Extinction rate of an epidemic with a latent stage

Each site of an infinite chain is empty (0) or holds a particle (exposed, E, or infectious, I). Strings of adjacent sites change as follows:
I → 0 at rate 1
E → I at rate 0.75
I0 → IE and 0I → EI at rate 0.5 each
Bound the gap α above the empty state: the supremum of the rates at which the mean particle number decays exponentially from every finite start.

Bounds are rounded outwards (lower ones down, upper ones up). The percentage width comes from the printed bounds.

Let [w] count the occurrences of a pattern w, with * for any site, and let a prime denote the expected rate of change. Empty sites can be eliminated, as in [E0] = [E] − [EE] − [EI]. Then
[E]′ = −0.75[E] + [I] − 0.5[EI] − 0.5[IE] − [II]
[I]′ = 0.75[E] − [I]
[EE]′ = −1.5[EE] + 0.5[E*I] − 0.5[EEI] − 0.5[EII] + 0.5[I*E] − 0.5[IEE] − 0.5[IIE]
[EI]′ = 0.5[I] + 0.75[EE] − 2.25[EI] − 0.5[II] + 0.5[I*I] − 0.5[IEI] − 0.5[III]
[IE]′ = 0.5[I] + 0.75[EE] − 2.25[IE] − 0.5[II] + 0.5[I*I] − 0.5[IEI] − 0.5[III]
[II]′ = 0.75[EI] + 0.75[IE] − 2[II]

Lower bounds. These equations need not close. It is enough to find a combination F, at least a multiple of the particle number, with F′ ≤ −γF in every finite configuration; then α ≥ γ.
- F = [E] + [I] has F′ = −0.5[EI] − 0.5[IE] − [II]. On the configurations E, I, EE, EI, IE, II, −F′/F is 0, 0, 0, 0.25, 0.25, 0.50. In general −F′ = 0.5[EI] + 0.5[IE] + [II] ≥ 0, which does not show decay.
- F = 100[E] + 77[I] − 41[EE] − 37[EI] − 37[IE] − 35[II] = 59[E] + 42[I] + 37[0E] + 35[0I] + 4[E0] + 2[EI] has F′ = −17.25[E] − 14[I] + 6[EE] + 7[EI] + 7[IE] + 7[II] − 20.5[E*I] + 20.5[EEI] + 20.5[EII] − 20.5[I*E] − 37[I*I] + 20.5[IEE] + 37[IEI] + 20.5[IIE] + 37[III]. On the configurations E, I, EE, EI, IE, II, −F′/F is 0.17, 0.18, 0.18, 0.17, 0.17, 0.18. In general −F′ − 0.16F = 0.49[E] + 0.28[I] + 0.76[0E] + 1.08[0I] + 1.32[EE] + 0.32[I0] + 20.5[E0I] + 20.5[I0E] + 37[I0I] ≥ 0, so α ≥ 0.16.

Upper bounds. Ending the process once its particles span more than 2 sites only speeds the decay. The shapes E, I, EE, EI, IE, II then have the generator G = [[−0.75,0.75,0,0,0,0], [0,−2,0,0.5,0.5,0], [0,0,−1.5,0.75,0.75,0], [1,0,0,−2.25,0,0.75], [1,0,0,0,−2.25,0.75], [0,2,0,0,0,−3]]. The vector f = (60, 26, 57, 41, 41, 20) has −Gf = (25.5, 11, 24, 17.25, 17.25, 8) ≤ 0.425f, so α ≤ 0.425. Widths 1, 2, 3, 5, 7 with f optimized give 0.750, 0.424, 0.299, 0.220, 0.2000 (the last in 1 s).

An F with F′ ≥ −γF likewise gives α ≤ γ. Linear programs over the patterns up to each length, verified in integers, give:
length | α ≥ | α ≤ | seconds
1 | none | 1.00 | 0.2
2 | 0.174 | 0.308 | 0.2
3 | 0.189 | 0.239 | 0.2
4 | 0.1919 | 0.214 | 0.6
5 | 0.1924 | 0.203 | 5

So 0.1924 ≤ α ≤ 0.2000, a width of 3.8% of the upper bound. Of the lengths tried, 2 is the first to prove exponential extinction.